# Anderson's bound from overlapping clusters, with boundary terms: 6 electrons in 5 orbitals of silylamine

Silylamine (H₅NSi, SMILES N[SiH3]). Bond lengths in Å: N–H4 1.01; Si–H7 1.46. We keep 6 electrons in 5 atom-centred combinations of RHF/6-31G* orbitals, and freeze the other 20. They are 1 = sp(Si→H7), 2 = s(H7), 3 = sp(N), 4 = sp(N→H4), 5 = s(H4). Only the Coulomb integrals (pp|qq) and the larger exchange integrals (pq|pq) are kept, and the mean field of the others is included in h. Off-diagonal elements of h that are smaller than 40 millihartree are dropped.

H = Σ h_pq E_pq + ½ Σ (pq|rs) (E_pq E_rs − δ_qr E_ps), where E_pq = a†_p↑ a_q↑ + a†_p↓ a_q↓. It is defined by these rounded integrals, in units of 10 millihartree, with h_pq = h_qp and (pq|rs) = (qp|rs) = (rs|pq). Any others are zero.
h11 = −164, h22 = −172, h33 = −259, h44 = −290, h55 = −203, h12 = −31, h13 = −5, h34 = −5, h35 = −4, h45 = −44
(11|11) = 48, (11|22) = 40, (11|33) = 26, (11|44) = 26, (11|55) = 21, (22|22) = 78, (22|33) = 21, (22|44) = 21, (22|55) = 18, (33|33) = 65, (33|44) = 64, (33|55) = 38, (44|44) = 93, (44|55) = 53, (55|55) = 80
(34|34) = 6

Proved bounds are rounded outwards, and the gaps between them come from the printed numbers. Means, estimates and other approximate numbers below are rounded one at a time, so a list of them can miss its exact total in the last digit, and one that shows as zero may just be small. The bounds and gains that are used to compare choices come from unrounded coefficients, so a proof with rounded ones can differ from them. Choices that are combined are tuned again together, so their gains do not simply add.

The aim is to bound the lowest energy E of 6 electrons from below. If H is a sum of terms H_c on small clusters, and each has the lowest level e_c, then every H_c − e_c is a sum of squares, and E ≥ Σ e_c. Let z1 = E_11 − 1 be the excess of electrons in orbital 1, S1 its spin, T12 = E_12 + E_21 a hop and P12 = (E_12² + E_21²)/2 a pair hop, and so on.

## A trial state

For an upper bound use a Gutzwiller state ψ. Start from the determinant with these molecular orbitals, given as unnormalized combinations of orbitals 1 to 5:
two electrons in each of (18, 25, 0, 0, 0), (2, −1, 50, 0, 0) and (0, 0, 0, 50, 39)
Expand it in occupations of the original orbitals, and multiply each term by g_p for every doubly occupied p, with g = (1, 0.7, 0.7, 0.85, 0.85).
Summing exactly over its determinants gives ⟨z⟩ ≈ (−0.12, 0.13, 0.99, 0.21, −0.21) and E ≤ −939.17.

## Making H short-ranged

Choose a few clusters so that every hop and exchange integral lies in one, preferring those whose couplings are strong and share an orbital: A = {1, 2, 3, 4} and B = {1, 3, 4, 5}. We allow at most three clusters of four orbitals, and stop sooner if an extra one would add little in that respect.
In terms of the z, H has the constant −763, the linear terms −27 z1 − 33 z2 − 80.5 z3 − 82.5 z4 − 33 z5, and the repulsion ½ Σ J_pq z_p z_q, with J_pq = (pp|qq) − ½ (pq|pq) for p ≠ q and J_pp = (pp|pp). An exchange integral also contributes (pq|pq)(P_pq − 2 S_p·S_q). The repulsion reaches beyond the clusters, so split it into a part that fits inside them and a long-ranged part W(z) that is a sum of squares when the charges add up to zero. The more is kept inside, the less is lost with W. Tuned numerically for clusters that share each term equally, and rounded, the part inside is
22.9 z2² + 18.9 z3² + 19.3 z4² + 22.3 z5² − 1.5 z1 z3 − 6 z1 z4 − 4 z1 z5 + 0.7 z2 z3 − 4.1 z2 z4 + 21.7 z3 z4 + 7.6 z3 z5 + 8.2 z4 z5
Exact elimination shows that the rest, W, is nonnegative for charges that add up to zero. So W(z − m) ≥ 0 for m = (−0.1, 0.1, 1, 0.2, −0.2), which is near ⟨z⟩ and has the same sum as z. Dropping that square leaves W(z) − W(z − m), which has at most a constant and terms that are linear in z. Since Σ z = 1, we can also take a tuned chemical potential μ = 0.6 from every linear term and put it in the constant, which matters because the number of electrons in a cluster is not fixed. Then
H ≥ −777.067 + 0.5 z1 − 12.66 z2 − 52.84 z3 − 42.57 z4 − 2.02 z5 + 22.9 z2² + 18.9 z3² + 19.3 z4² + 22.3 z5² − 1.5 z1 z3 − 6 z1 z4 − 4 z1 z5 + 0.7 z2 z3 − 4.1 z2 z4 + 21.7 z3 z4 + 7.6 z3 z5 + 8.2 z4 z5 − 31 T12 − 5 T13 − 5 T34 − 12 S3·S4 + 6 P34 − 4 T35 − 44 T45

## Equal shares

Divide each term about equally among the clusters that contain it:
HA = 0.3 z1 − 12.66 z2 − 26.4 z3 − 21.3 z4 + 22.9 z2² + 9.4 z3² + 9.7 z4² − 31 T12 − 0.8 z1 z3 − 2.5 T13 − 3 z1 z4 + 0.7 z2 z3 − 4.1 z2 z4 + 10.8 z3 z4 − 2.5 T34 − 6 S3·S4 + 3 P34
HB = 0.2 z1 − 26.44 z3 − 21.27 z4 − 2.02 z5 + 9.5 z3² + 9.6 z4² + 22.3 z5² − 0.7 z1 z3 − 2.5 T13 − 3 z1 z4 − 4 z1 z5 + 10.9 z3 z4 − 2.5 T34 − 6 S3·S4 + 3 P34 + 7.6 z3 z5 − 4 T35 + 8.2 z4 z5 − 44 T45

| cluster | lowest level, rounded down, with its three best numbers of electrons |
| --- | --- |
| A | −54.22 with 4 (triplet); −70.51 with 5 (doublet); −70.51 with 6 (singlet) |
| B | −95.47 with 4 (singlet); −95.43 with 5 (doublet); −95.43 with 6 (singlet) |

So E ≥ −777.067 − 70.51 − 95.47 = −943.047.

## Where the clusters disagree

The bound can be low because we dropped a square, or because the separate ground states of the clusters fail to fit together into one state of all the electrons. To fit, they must at least agree about the orbitals that they share. We compare seven types of operator on those orbitals: charges, squared charges, products of charges, hops, spin couplings, pair hops and hops times charges, by which we mean (z_p + z_q) T_pq. Here are the means in those ground states, for up to three operators of each type, on which they differ most.

| operator | in each cluster | in ψ |
| --- | --- | --- |
| z1 | −0.13 in A, −0.95 in B | −0.12 |
| z3 | 0.99 in A, 0.95 in B | 0.99 |
| z4 | 1.00 in A, 0.15 in B | 0.21 |
| z1² | 0.43 in A, 0.95 in B | 0.42 |
| z3² | 0.99 in A, 0.95 in B | 0.99 |
| z4² | 1.00 in A, 0.45 in B | 0.45 |
| z1 z3 | −0.14 in A, −0.95 in B | −0.12 |
| T13 | 0.19 in A, 0.60 in B | 0.17 |
| S1·S3 | 0.00 in A, −0.03 in B | 0.00 |
| P13 | 0.00 in A, 0.03 in B | 0.00 |
| (z1 + z3) T13 | 0.10 in A, 0.00 in B | 0.09 |
| T14 | −0.02 in A, −0.05 in B | 0.00 |
| (z1 + z4) T14 | −0.01 in A, 0.02 in B | 0.00 |
| z3 z4 | 0.99 in A, 0.14 in B | 0.20 |
| T34 | 0.00 in A, −0.05 in B | 0.00 |
| (z3 + z4) T34 | 0.00 in A, −0.03 in B | 0.00 |

Adding x times an operator to one cluster and taking it from another leaves the sum unchanged. To first order it raises the bound by x times the difference of the means, so it should be added where its mean is larger. But that holds only until another level of a cluster becomes its lowest, which can be almost at once, as tuning μ tends to leave two levels nearly tied. So the means are only a guide. Even operators that aren't in H can be moved.

Here is the bound when some types of operator may be moved in the best way, with μ and the split of the repulsion tuned again each time (computed, not proved). With exactly equal shares it is about −942.92, and all the types together would give about −939.24. To find which of them matter, add them one at a time, best first. Stop at four, or once all the rest would gain less than 1 millihartree or 8% of the remaining gap to the upper bound. Besides rounding, two things can make a proof fall short of these bounds: its tuning favours small coefficients, and leaves W a safety margin.

Alone: charges, −939.66; squared charges, −942.52; products of charges, −940.12; hops, −942.05; spin couplings, −942.82; pair hops, −942.91; hops times charges, −942.17. Take the charges.

Adding next: squared charges, −939.54; products of charges, −939.54; hops, −939.27; spin couplings, −939.62; pair hops, −939.66; hops times charges, −939.37. Take the hops.

## A second bound

Tuned again for that choice, and rounded, the part inside is
22.3 z2² + 19.5 z3² + 0.3 z4² − 0.1 z5² − 0.6 z1 z2 − 5.2 z1 z3 − 5 z1 z4 − 3.9 z1 z5 − 3.1 z2 z3 − 3.1 z2 z4 + 16.9 z3 z4 − 33.2 z4 z5
Exact elimination shows that the new W is also nonnegative for charges that add up to zero. With the same m, and μ = −2.6,
H ≥ −779.115 + 7.28 z1 − 5.8 z2 − 51.39 z3 − 35.25 z4 + 8.11 z5 + 22.3 z2² + 19.5 z3² + 0.3 z4² − 0.1 z5² − 0.6 z1 z2 − 5.2 z1 z3 − 5 z1 z4 − 3.9 z1 z5 − 3.1 z2 z3 − 3.1 z2 z4 + 16.9 z3 z4 − 33.2 z4 z5 − 31 T12 − 5 T13 − 5 T34 − 12 S3·S4 + 6 P34 − 4 T35 − 44 T45

Letting the charges and hops move, and rounding, gives
HA = 5.1 z1 − 5.8 z2 − 25.7 z3 − 8.4 z4 + 22.3 z2² + 9.8 z3² + 0.1 z4² − 0.6 z1 z2 − 31 T12 − 2.6 z1 z3 − 3.9 T13 − 2.5 z1 z4 + 0.2 T14 − 3.1 z2 z3 − 3.1 z2 z4 + 8.4 z3 z4 − 6 S3·S4 + 3 P34
HB = 2.18 z1 − 25.69 z3 − 26.85 z4 + 8.11 z5 + 9.7 z3² + 0.2 z4² − 0.1 z5² − 2.6 z1 z3 − 1.1 T13 − 2.5 z1 z4 − 0.2 T14 − 3.9 z1 z5 + 8.5 z3 z4 − 5 T34 − 6 S3·S4 + 3 P34 − 4 T35 − 33.2 z4 z5 − 44 T45

| cluster | lowest level, rounded down, with its three best numbers of electrons |
| --- | --- |
| A | −68.59 with 4 (singlet); −68.58 with 5 (doublet); −68.66 with 6 (singlet) |
| B | −91.65 with 4 (singlet); −91.68 with 5 (doublet); −91.75 with 6 (singlet) |

So E ≥ −779.115 − 68.66 − 91.75 = −939.525.

The lower bound is at most 0.36 below the upper bound. Evaluating each nonnegative part in ψ shows where that slack lies.

| part | slack |
| --- | --- |
| the dropped square W(z − m) | 0.12 |
| cluster A, above its lowest level | 0.11 |
| cluster B, above its lowest level | 0.12 |
| rounding of the total and of the rows above | 0.01 |

## Result

So, rounding outwards, −939.53 ≤ E ≤ −939.17 is proved for this Hamiltonian. The window is 0.36 wide (about 3.6 millihartree). Diagonalizing in floating point gives E ≈ −939.24, which isn't part of the proof.

# The same method for 6 electrons in 5 orbitals of silylamine with its N–H4 bond stretched to 1.15 Å

Silylamine (H₅NSi, SMILES N[SiH3]), with its N–H4 bond stretched from 1.01 to 1.15 Å. Bond lengths in Å: Si–H7 1.46. We keep 6 electrons in 5 atom-centred combinations of RHF/6-31G* orbitals, and freeze the other 20. They are 1 = sp(Si→H7), 2 = s(H7), 3 = sp(N), 4 = sp(N→H4), 5 = s(H4). Only the Coulomb integrals (pp|qq) and the larger exchange integrals (pq|pq) are kept, and the mean field of the others is included in h. Off-diagonal elements of h that are smaller than 40 millihartree are dropped.

H = Σ h_pq E_pq + ½ Σ (pq|rs) (E_pq E_rs − δ_qr E_ps), where E_pq = a†_p↑ a_q↑ + a†_p↓ a_q↓. It is defined by these rounded integrals, in units of 10 millihartree, with h_pq = h_qp and (pq|rs) = (qp|rs) = (rs|pq). Any others are zero.
h11 = −163, h22 = −171, h33 = −256, h44 = −279, h55 = −197, h12 = −31, h13 = −5, h34 = −5, h35 = −5, h45 = −34
(11|11) = 48, (11|22) = 40, (11|33) = 26, (11|44) = 26, (11|55) = 20, (22|22) = 78, (22|33) = 21, (22|44) = 21, (22|55) = 18, (33|33) = 65, (33|44) = 63, (33|55) = 36, (44|44) = 88, (44|55) = 48, (55|55) = 77
(34|34) = 6

The aim is to bound the lowest energy E of 6 electrons from below.

## A trial state

For an upper bound use a Gutzwiller state ψ. Start from the determinant with these molecular orbitals, given as unnormalized combinations of orbitals 1 to 5:
two electrons in each of (18, 25, 0, 0, 0), (2, −1, 50, 0, 0) and (0, 0, 0, 50, 31)
Expand it in occupations of the original orbitals, and multiply each term by g_p for every doubly occupied p, with g = (1, 0.7, 0.8, 0.6, 1).
Summing exactly over its determinants gives ⟨z⟩ ≈ (−0.12, 0.13, 0.99, 0.17, −0.17) and E ≤ −905.10.

## Making H short-ranged

Choose a few clusters so that every hop and exchange integral lies in one, preferring those whose couplings are strong and share an orbital: A = {1, 2, 3, 4} and B = {1, 3, 4, 5}. We allow at most three clusters of four orbitals, and stop sooner if an extra one would add little in that respect.
In terms of the z, H has the constant −750, the linear terms −27 z1 − 32 z2 − 80.5 z3 − 80 z4 − 36.5 z5, and the repulsion ½ Σ J_pq z_p z_q, with J_pq = (pp|qq) − ½ (pq|pq) for p ≠ q and J_pp = (pp|pp). An exchange integral also contributes (pq|pq)(P_pq − 2 S_p·S_q). The repulsion reaches beyond the clusters, so split it into a part that fits inside them and a long-ranged part W(z) that is a sum of squares when the charges add up to zero. Tuned numerically for clusters that share each term equally, and rounded, the part inside is
22.9 z2² + 19.3 z3² + 17.8 z4² + 21.1 z5² − 0.7 z1 z3 − 5.1 z1 z4 − 5 z1 z5 + 1.5 z2 z3 − 3.2 z2 z4 + 21.9 z3 z4 + 6.1 z3 z5 + 4.6 z4 z5
Exact elimination shows that the rest, W, is nonnegative for charges that add up to zero. So W(z − m) ≥ 0 for m = (−0.1, 0.1, 1, 0.2, −0.2), which is near ⟨z⟩ and has the same sum as z. Dropping that square leaves W(z) − W(z − m), which has at most a constant and terms that are linear in z. Since Σ z = 1, we can also take a tuned chemical potential μ = 0.6 from every linear term and put it in the constant, which matters because the number of electrons in a cluster is not fixed. Then
H ≥ −763.531 − 0.48 z1 − 12.64 z2 − 53.78 z3 − 41.39 z4 − 6.18 z5 + 22.9 z2² + 19.3 z3² + 17.8 z4² + 21.1 z5² − 0.7 z1 z3 − 5.1 z1 z4 − 5 z1 z5 + 1.5 z2 z3 − 3.2 z2 z4 + 21.9 z3 z4 + 6.1 z3 z5 + 4.6 z4 z5 − 31 T12 − 5 T13 − 5 T34 − 12 S3·S4 + 6 P34 − 5 T35 − 34 T45

## Equal shares

Divide each term about equally among the clusters that contain it:
HA = −0.2 z1 − 12.64 z2 − 26.9 z3 − 20.7 z4 + 22.9 z2² + 9.7 z3² + 8.9 z4² − 31 T12 − 0.3 z1 z3 − 2.5 T13 − 2.5 z1 z4 + 1.5 z2 z3 − 3.2 z2 z4 + 10.9 z3 z4 − 2.5 T34 − 6 S3·S4 + 3 P34
HB = −0.28 z1 − 26.88 z3 − 20.69 z4 − 6.18 z5 + 9.6 z3² + 8.9 z4² + 21.1 z5² − 0.4 z1 z3 − 2.5 T13 − 2.6 z1 z4 − 5 z1 z5 + 11 z3 z4 − 2.5 T34 − 6 S3·S4 + 3 P34 + 6.1 z3 z5 − 5 T35 + 4.6 z4 z5 − 34 T45

| cluster | lowest level, rounded down, with its three best numbers of electrons |
| --- | --- |
| A | −54.15 with 4 (triplet); −70.61 with 5 (doublet); −70.65 with 6 (singlet) |
| B | −74.77 with 4 (singlet); −74.8 with 5 (doublet); −74.91 with 6 (singlet) |

So E ≥ −763.531 − 70.65 − 74.91 = −909.091.

## Where the clusters disagree

The bound can be low because we dropped a square, or because the separate ground states of the clusters fail to fit together into one state of all the electrons. Here are the means in those ground states, for up to three operators of each type, on which they differ most.

| operator | in each cluster | in ψ |
| --- | --- | --- |
| z1 | −0.12 in A, 1.00 in B | −0.12 |
| z4 | 1.00 in A, 0.08 in B | 0.17 |
| z1² | 0.42 in A, 1.00 in B | 0.42 |
| z4² | 1.00 in A, 0.41 in B | 0.40 |
| z1 z3 | −0.13 in A, 0.99 in B | −0.12 |
| T13 | 0.19 in A, 0.00 in B | 0.15 |
| (z1 + z3) T13 | 0.10 in A, 0.00 in B | 0.08 |
| z1 z4 | −0.12 in A, 0.08 in B | −0.02 |
| T14 | −0.02 in A, 0.01 in B | 0.00 |
| z3 z4 | 0.99 in A, 0.08 in B | 0.17 |
| T34 | 0.00 in A, −0.13 in B | 0.00 |
| (z3 + z4) T34 | 0.00 in A, −0.08 in B | 0.00 |

Here is the bound when some types of operator may be moved in the best way, with μ and the split of the repulsion tuned again each time (computed, not proved). With exactly equal shares it is about −908.82, and all the types together would give about −905.19.

Alone: charges, −905.95; squared charges, −908.50; products of charges, −906.22; hops, −907.83; spin couplings, −908.72; pair hops, −908.81; hops times charges, −908.01. Take the charges.

Adding next: squared charges, −905.76; products of charges, −905.74; hops, −905.23; spin couplings, −905.90; pair hops, −905.94; hops times charges, −905.40. Take the hops.

## A second bound

Tuned again for that choice, and rounded, the part inside is
0.1 z1² + 22.8 z2² + 20.2 z3² + 0.3 z4² + 3.6 z5² − 4.3 z1 z3 − 8.3 z1 z4 − 5.7 z1 z5 − 1.6 z2 z3 − 5.6 z2 z4 + 15.3 z3 z4 − 30.5 z4 z5
Exact elimination shows that the new W is also nonnegative for charges that add up to zero. With the same m, and μ = −1.8,
H ≥ −765.075 + 6.04 z1 − 6.64 z2 − 53.13 z3 − 32.49 z4 + 2.27 z5 + 0.1 z1² + 22.8 z2² + 20.2 z3² + 0.3 z4² + 3.6 z5² − 4.3 z1 z3 − 8.3 z1 z4 − 5.7 z1 z5 − 1.6 z2 z3 − 5.6 z2 z4 + 15.3 z3 z4 − 30.5 z4 z5 − 31 T12 − 5 T13 − 5 T34 − 12 S3·S4 + 6 P34 − 5 T35 − 34 T45

Letting the charges and hops move, and rounding, gives
HA = 4.2 z1 − 6.64 z2 − 26.6 z3 − 7.5 z4 + 0.1 z1² + 22.8 z2² + 10.1 z3² + 0.1 z4² − 31 T12 − 2.1 z1 z3 − 3.7 T13 − 4.2 z1 z4 + 0.2 T14 − 1.6 z2 z3 − 5.6 z2 z4 + 7.7 z3 z4 + 0.2 T34 − 6 S3·S4 + 3 P34
HB = 1.84 z1 − 26.53 z3 − 24.99 z4 + 2.27 z5 + 10.1 z3² + 0.2 z4² + 3.6 z5² − 2.2 z1 z3 − 1.3 T13 − 4.1 z1 z4 − 0.2 T14 − 5.7 z1 z5 + 7.6 z3 z4 − 5.2 T34 − 6 S3·S4 + 3 P34 − 5 T35 − 30.5 z4 z5 − 34 T45

| cluster | lowest level, rounded down, with its three best numbers of electrons |
| --- | --- |
| A | −69.13 with 4 (singlet); −69.02 with 5 (doublet); −69 with 6 (singlet) |
| B | −71.3 with 4 (singlet); −71.24 with 5 (doublet); −71.24 with 6 (singlet) |

So E ≥ −765.075 − 69.13 − 71.3 = −905.505.

The lower bound is at most 0.41 below the upper bound.

| part | slack |
| --- | --- |
| the dropped square W(z − m) | 0.11 |
| cluster A, above its lowest level | 0.17 |
| cluster B, above its lowest level | 0.12 |
| rounding of the total and of the rows above | 0.01 |

## Result

So, rounding outwards, −905.51 ≤ E ≤ −905.10 is proved for this Hamiltonian. The window is 0.41 wide (about 4.1 millihartree). Diagonalizing in floating point gives E ≈ −905.19, which isn't part of the proof.

# The same method for 6 electrons in 5 orbitals of silylamine with its N–H4 bond stretched to 2.15 Å

Silylamine (H₅NSi, SMILES N[SiH3]), with its N–H4 bond stretched from 1.01 to 2.15 Å. Bond lengths in Å: Si–H7 1.46. We keep 6 electrons in 5 atom-centred combinations of RHF/6-31G* orbitals, and freeze the other 20. They are 1 = sp(Si→H7), 2 = s(H7), 3 = sp(N), 4 = p(N→H4), 5 = s(H4). Only the Coulomb integrals (pp|qq) and the larger exchange integrals (pq|pq) are kept, and the mean field of the others is included in h. Off-diagonal elements of h that are smaller than 40 millihartree are dropped.

H = Σ h_pq E_pq + ½ Σ (pq|rs) (E_pq E_rs − δ_qr E_ps), where E_pq = a†_p↑ a_q↑ + a†_p↓ a_q↓. It is defined by these rounded integrals, in units of 10 millihartree, with h_pq = h_qp and (pq|rs) = (qp|rs) = (rs|pq). Any others are zero.
h11 = −159, h22 = −169, h33 = −248, h44 = −238, h55 = −155, h12 = −30, h13 = −6, h45 = −8
(11|11) = 48, (11|22) = 40, (11|33) = 26, (11|44) = 26, (11|55) = 16, (22|22) = 78, (22|33) = 21, (22|44) = 20, (22|55) = 15, (33|33) = 71, (33|44) = 59, (33|55) = 24, (44|44) = 68, (44|55) = 28, (55|55) = 62
(34|34) = 5

The aim is to bound the lowest energy E of 6 electrons from below.

## A trial state

For an upper bound use a Gutzwiller state ψ. Start from the determinant with these molecular orbitals, given as unnormalized combinations of orbitals 1 to 5:
two electrons in each of (7, 10, 0, 0, 0), (1, −1, 20, 0, 0) and (0, 0, 0, 1, 1)
Expand it in occupations of the original orbitals, and multiply each term by g_p for every doubly occupied p, with g = (1, 0.7, 0.9, 0.35, 0.35).
Summing exactly over its determinants gives ⟨z⟩ ≈ (−0.14, 0.15, 0.99, 0.00, 0.00) and E ≤ −802.89.

## Making H short-ranged

Choose a few clusters so that every hop and exchange integral lies in one, preferring those whose couplings are strong and share an orbital: A = {1, 2, 3, 4} and B = {1, 3, 4, 5}. We allow at most three clusters of four orbitals, and stop sooner if an extra one would add little in that respect.
In terms of the z, H has the constant −696.5, the linear terms −27 z1 − 34 z2 − 85 z3 − 73.5 z4 − 41 z5, and the repulsion ½ Σ J_pq z_p z_q, with J_pq = (pp|qq) − ½ (pq|pq) for p ≠ q and J_pp = (pp|pp). An exchange integral also contributes (pq|pq)(P_pq − 2 S_p·S_q). The repulsion reaches beyond the clusters, so split it into a part that fits inside them and a long-ranged part W(z) that is a sum of squares when the charges add up to zero. Tuned numerically for clusters that share each term equally, and rounded, the part inside is
0.3 z1² + 21.7 z2² + 28.5 z3² + 16.1 z4² + 19.8 z5² − 0.9 z1 z2 − z1 z3 + 1.1 z1 z4 − 4.6 z1 z5 + 0.7 z2 z4 + 36.4 z3 z4 + 9.3 z3 z5 − 0.9 z4 z5
Exact elimination shows that the rest, W, is nonnegative for charges that add up to zero. So W(z − m) ≥ 0 for m = (−0.1, 0.1, 1, 0, 0), which is near ⟨z⟩ and has the same sum as z. Dropping that square leaves W(z) − W(z − m), which has at most a constant and terms that are linear in z. Since Σ z = 1, we can also take a tuned chemical potential μ = −1.7 from every linear term and put it in the constant, which matters because the number of electrons in a cluster is not fixed. Then
H ≥ −704.601 + 1.05 z1 − 11.93 z2 − 69.9 z3 − 52.26 z4 − 25.16 z5 + 0.3 z1² + 21.7 z2² + 28.5 z3² + 16.1 z4² + 19.8 z5² − 0.9 z1 z2 − z1 z3 + 1.1 z1 z4 − 4.6 z1 z5 + 0.7 z2 z4 + 36.4 z3 z4 + 9.3 z3 z5 − 0.9 z4 z5 − 30 T12 − 6 T13 − 10 S3·S4 + 5 P34 − 8 T45

## Equal shares

Divide each term about equally among the clusters that contain it:
HA = 0.5 z1 − 11.93 z2 − 35 z3 − 26.1 z4 + 0.1 z1² + 21.7 z2² + 14.3 z3² + 8.1 z4² − 0.9 z1 z2 − 30 T12 − 0.5 z1 z3 − 3 T13 + 0.6 z1 z4 + 0.7 z2 z4 + 18.2 z3 z4 − 5 S3·S4 + 2.5 P34
HB = 0.55 z1 − 34.9 z3 − 26.16 z4 − 25.16 z5 + 0.2 z1² + 14.2 z3² + 8 z4² + 19.8 z5² − 0.5 z1 z3 − 3 T13 + 0.5 z1 z4 − 4.6 z1 z5 + 18.2 z3 z4 − 5 S3·S4 + 2.5 P34 + 9.3 z3 z5 − 0.9 z4 z5 − 8 T45

| cluster | lowest level, rounded down, with its three best numbers of electrons |
| --- | --- |
| A | −55.74 with 4 (singlet); −71.44 with 5 (doublet); −71.36 with 6 (singlet) |
| B | −28.61 with 4 (singlet); −28.62 with 5 (doublet); −28.6 with 7 (doublet) |

So E ≥ −704.601 − 71.44 − 28.62 = −804.661.

## Where the clusters disagree

The bound can be low because we dropped a square, or because the separate ground states of the clusters fail to fit together into one state of all the electrons. Here are the means in those ground states, for up to three operators of each type, on which they differ most.

| operator | in each cluster | in ψ |
| --- | --- | --- |
| z1 | −0.13 in A, −0.67 in B | −0.14 |
| z3 | 1.00 in A, 0.67 in B | 0.99 |
| z4 | 0.00 in A, 0.77 in B | 0.00 |
| z1² | 0.42 in A, 0.68 in B | 0.43 |
| z3² | 1.00 in A, 0.68 in B | 0.99 |
| z4² | 0.00 in A, 0.77 in B | 0.11 |
| z1 z3 | −0.14 in A, −0.68 in B | −0.14 |
| T13 | 0.15 in A, 1.41 in B | 0.22 |
| S1·S3 | 0.00 in A, −0.24 in B | 0.00 |
| P13 | 0.00 in A, 0.10 in B | 0.00 |
| (z1 + z3) T13 | 0.08 in A, 0.00 in B | 0.11 |
| z1 z4 | 0.00 in A, −0.50 in B | 0.00 |
| z3 z4 | 0.00 in A, 0.50 in B | 0.00 |

Here is the bound when some types of operator may be moved in the best way, with μ and the split of the repulsion tuned again each time (computed, not proved). With exactly equal shares it is about −804.55, and all the types together would give about −802.97.

Alone: charges, −803.36; squared charges, −804.42; products of charges, −803.18; hops, −804.39; spin couplings, −804.44; pair hops, −804.52; hops times charges, −804.52. Take the products of charges.

Adding next: charges, −803.02; squared charges, −803.07; hops, −803.03; spin couplings, −803.06; pair hops, −803.17; hops times charges, −803.14. Take the charges.

## A second bound

Tuned again for that choice, and rounded, the part inside is
0.2 z1² + 20.2 z2² + 29 z3² + 0.5 z4² + 18.9 z5² − 2.5 z1 z2 − 14.9 z1 z4 − 3.9 z1 z5 − 16 z2 z4 + 20.6 z3 z4 + 9.3 z3 z5 − 17.5 z4 z5
Exact elimination shows that the new W is also nonnegative for charges that add up to zero. With the same m, and μ = −17.4,
H ≥ −719.901 + 15.89 z1 + 3.91 z2 − 55.1 z3 − 20.69 z4 − 9.39 z5 + 0.2 z1² + 20.2 z2² + 29 z3² + 0.5 z4² + 18.9 z5² − 2.5 z1 z2 − 14.9 z1 z4 − 3.9 z1 z5 − 16 z2 z4 + 20.6 z3 z4 + 9.3 z3 z5 − 17.5 z4 z5 − 30 T12 − 6 T13 − 10 S3·S4 + 5 P34 − 8 T45

Letting the products of charges and charges move, and rounding, gives
HA = 7.9 z1 + 3.91 z2 − 16 z3 − 2.3 z4 + 0.1 z1² + 20.2 z2² + 14.5 z3² + 0.3 z4² − 2.5 z1 z2 − 30 T12 + 8.3 z1 z3 − 3 T13 − 12.3 z1 z4 − 16 z2 z4 + 2.9 z3 z4 − 5 S3·S4 + 2.5 P34
HB = 7.99 z1 − 39.1 z3 − 18.39 z4 − 9.39 z5 + 0.1 z1² + 14.5 z3² + 0.2 z4² + 18.9 z5² − 8.3 z1 z3 − 3 T13 − 2.6 z1 z4 − 3.9 z1 z5 + 17.7 z3 z4 − 5 S3·S4 + 2.5 P34 + 9.3 z3 z5 − 17.5 z4 z5 − 8 T45

| cluster | lowest level, rounded down, with its three best numbers of electrons |
| --- | --- |
| A | −52.3 with 4 (singlet); −52.3 with 5 (doublet); −52.2 with 6 (singlet) |
| B | −30.97 with 4 (singlet); −30.9 with 5 (doublet); −30.95 with 7 (doublet) |

So E ≥ −719.901 − 52.3 − 30.97 = −803.171.

The lower bound is at most 0.29 below the upper bound.

| part | slack |
| --- | --- |
| the dropped square W(z − m) | 0.10 |
| cluster A, above its lowest level | 0.06 |
| cluster B, above its lowest level | 0.12 |
| rounding of the total and of the rows above | 0.01 |

## Result

So, rounding outwards, −803.18 ≤ E ≤ −802.89 is proved for this Hamiltonian. The window is 0.29 wide (about 2.9 millihartree). Diagonalizing in floating point gives E ≈ −802.97, which isn't part of the proof.